The ¹D terms of g¹⁴ with Coulomb repulsion on a sphere: a test of Hund's first rule by pair counting

14 electrons occupy the 18 states of one l = 4 shell, without spin–orbit coupling. With n_λ the number of pairs of orbital angular momentum λ,
H = 100 n₀ + 17 n₁ + 20 n₂ − 7 n₃ − n₄ − 17 n₅ − 6 n₆ − 18 n₇ + 20 n₈,
scaled and rounded from Coulomb repulsion on a sphere's surface, less its monopole part. Bound E, the lowest of the five ¹D terms, and compare it with the term that Hund's rules pick.

Bounds are rounded outwards (lower ones down, upper ones up), and the distance to Hund's term up. Gaps and percentages come from the printed numbers.

Hund's term ⁵N occurs once and contains the determinant with m = 4, …, −4 up and m = 4, 3, 2, 1, 0 down. That has n₀ = 5/9, n₁ = 5, n₂ = 25/9, n₃ ≈ 12.17, n₄ = 5, n₅ ≈ 20.02, n₆ = 65/9, n₇ ≈ 28.81 and n₈ = 85/9, so, from the unrounded numbers, E(⁵N) ≈ −607.43.

Minimizing ⟨H⟩ over mean n_λ ≥ 0, under conditions that every state obeys, bounds E from below. Of the 91 pairs, spin 0 makes Y = n₁ + n₃ + n₅ + n₇ = S(S + 1)/2 + 3·14·12/8 = 63 triplets. L = 2 fixes X = 2 n₁ + 6 n₂ + 12 n₃ + 20 n₄ + 30 n₅ + 42 n₆ + 56 n₇ + 72 n₈ at 6 + 14·12·20 = 3366. So E ≥ −1250.6, at n₅ = 669/13, n₆ = 28 and n₇ = 150/13. The squares of the charge and spin multipoles of rank k ≤ 8 can't be negative: G_k = 14 + 2 Σ R_k n_λ ≥ 0 and G′_k = 42 + 2 (Σ_(λ odd) − 3 Σ_(λ even)) R_k n_λ ≥ 0, with the 6j symbol R_k = 9(−1)^λ{4 4 λ; 4 4 k}. The four holes form pairs too. In a channel of w = 2λ + 1 (singlet) or 3(2λ + 1) (triplet) states, reordering the operators counts h_λ = n_λ + w(1 − 2·14/18) ≥ 0 of them, so n₀ ≥ 5/9, n₁ ≥ 5, n₂ ≥ 25/9, n₃ ≥ 35/3, n₄ ≥ 5, n₅ ≥ 55/3, n₆ ≥ 65/9, n₇ ≥ 25 and n₈ ≥ 85/9. With v particles unpaired (the seniority), the quasi-spin Casimir gives n₀ = (14 − v)(6 − v)/36. The levels divide into 1 with v = 2 and 4 with v = 4, so n₀ ≤ 4/3.

Each step imposes the violated condition that raises the bound most. Only the closest runners-up are named, and bounds come from the unrounded minima.
1. G₂ = 14 + (1540 n₀ + 1309 n₁ + 883 n₂ + 334 n₃ − 230 n₄ − 665 n₅ − 791 n₆ − 392 n₇ + 784 n₈)/770 is −65.1 there. Imposing G₂ ≥ 0 gives E ≥ −828.2, at n₃ ≈ 21.74, n₄ ≈ 23.49, n₇ ≈ 41.26 and n₈ ≈ 4.51. In its place, n₈ ≥ 85/9 would give −994.1, G′₆ (which was −38) would give −1076.6 and n₁ ≥ 5 would give −1086.0.
2. G₄ = 14 + (2002 n₀ + 1001 n₁ − 299 n₂ − 949 n₃ − 467 n₄ + 581 n₅ + 721 n₆ − 784 n₇ + 196 n₈)/1001 is −49.0 there. Imposing G₄ ≥ 0 gives E ≥ −649.2, at n₁ ≈ 10.96, n₃ ≈ 18.64, n₆ ≈ 25.53, n₇ ≈ 33.40 and n₈ ≈ 2.47. In its place, n₅ ≥ 55/3 would give −695.3, n₈ ≥ 85/9 would give −732.8 and G′₇ (which was −36) would give −737.5.
3. Imposing n₀ ≥ 5/9 gives E ≥ −614.9, at n₀ = 5/9, n₁ ≈ 10.48, n₃ = 278/15, n₆ ≈ 25.23, n₇ ≈ 33.99 and n₈ ≈ 2.22. In its place, n₅ ≥ 55/3 would give −627.5.
4. Imposing n₅ ≥ 55/3 gives E ≥ −593.2, at n₀ = 5/9, n₁ ≈ 0.262, n₃ = 136/5, n₅ = 55/3, n₆ ≈ 15.01, n₇ ≈ 17.20 and n₈ ≈ 12.43. In its place, n₈ ≥ 85/9 would give −599.6.
5. Imposing n₂ ≥ 25/9 gives E ≥ −588.8, at n₀ = 5/9, n₁ ≈ 0.948, n₂ = 25/9, n₃ = 802/35, n₅ = 55/3, n₆ ≈ 13.95, n₇ ≈ 20.80 and n₈ ≈ 10.71. In its place, n₁ ≥ 5 would give −591.0.
6. Imposing n₁ ≥ 5 gives E ≥ −586.9, at n₀ = 5/9, n₁ = 5, n₂ = 25/9, n₃ ≈ 11.96, n₄ ≈ 8.68, n₅ = 55/3, n₆ ≈ 7.69, n₇ ≈ 27.71 and n₈ ≈ 8.30. In its place, G₇ (which was −14) would give −587.5.
7. Imposing n₈ ≥ 85/9 gives E ≥ −579.6, at n₀ = 5/9, n₁ = 5, n₂ = 25/9, n₃ ≈ 6.69, n₄ ≈ 14.75, n₅ ≈ 23.42, n₆ ≈ 0.471, n₇ ≈ 27.88 and n₈ = 85/9.
8. Imposing n₃ ≥ 35/3 gives E ≥ −564.3, at n₀ = 5/9, n₁ = 5, n₂ = 25/9, n₃ = 35/3, n₄ ≈ 7.29, n₅ ≈ 21.32, n₆ ≈ 7.93, n₇ ≈ 25.01 and n₈ = 85/9. In its place, G₅ (which was −15) would give −565.7.
Now all 25 hold. The linear program's multipliers give a certificate, in which no term after the first is negative in this sector. Using Σ n_λ = 91,
H = −74479/132 + (105/26) G₂ + (1168/13) h₀ + (1981/143) h₂ + (3007/143) h₁ + (226/11) h₈ + (40/13) h₃ − (1828/143) (Y − 63) − (107/1144) (X − 3366) ≥ −74479/132.

The best ¹D vector in 96 determinants, with n_λ ≈ 0.56, 5.05, 3.06, 12.46, 6.59, 20.12, 8.31, 25.37, 9.48, gives E ≤ −550.1. Its excess of 14.2 over −564.3 comes from the certificate's terms (multiplier times value in the unrounded state), led by (105/26)·1.47 for G₂ (42%), (1981/143)·0.282 for h₂ (28%), (40/13)·0.798 for h₃ (17%), (3007/143)·0.0472 for h₁ (7%) and (226/11)·0.0401 for h₈ (6%). The linear program (5 ms) leaves a gap of 25% of 57.4, that vector's distance to ⁵N. For O cubic in the fermion operators, O†O + OO† ≥ 0 has no three-body part. These T1 and T2 conditions (0.1 s) raise the bound to −557.5 (gap 13%).
So 49.9 ≤ E − E(⁵N) ≤ 57.4, with the lower bound from the run with T1 and T2, whose own certificate isn't printed. The ¹D terms obey Hund's first rule, as is proved from step 4 on.

Lower and upper bounds on the lowest term of each of these types, measured from ⁵N:
term | how many | linear program | + T1, T2 | at most
¹S | 3 | 44.4 | 50.9 | 56.7
¹D | 5 | 43.1 | 49.9 | 57.4
¹F | 2 | 42.6 | 49.1 | 60.3
¹G | 6 | 41.8 | 48.1 | 63.1
¹H | 3 | 40.9 | 46.7 | 59.6
¹I | 6 | 39.7 | 45.2 | 56.1
¹K | 3 | 38.4 | 43.3 | 76.8
¹L | 5 | 36.9 | 41.2 | 48.2
¹M | 2 | 35.3 | 38.9 | 60.7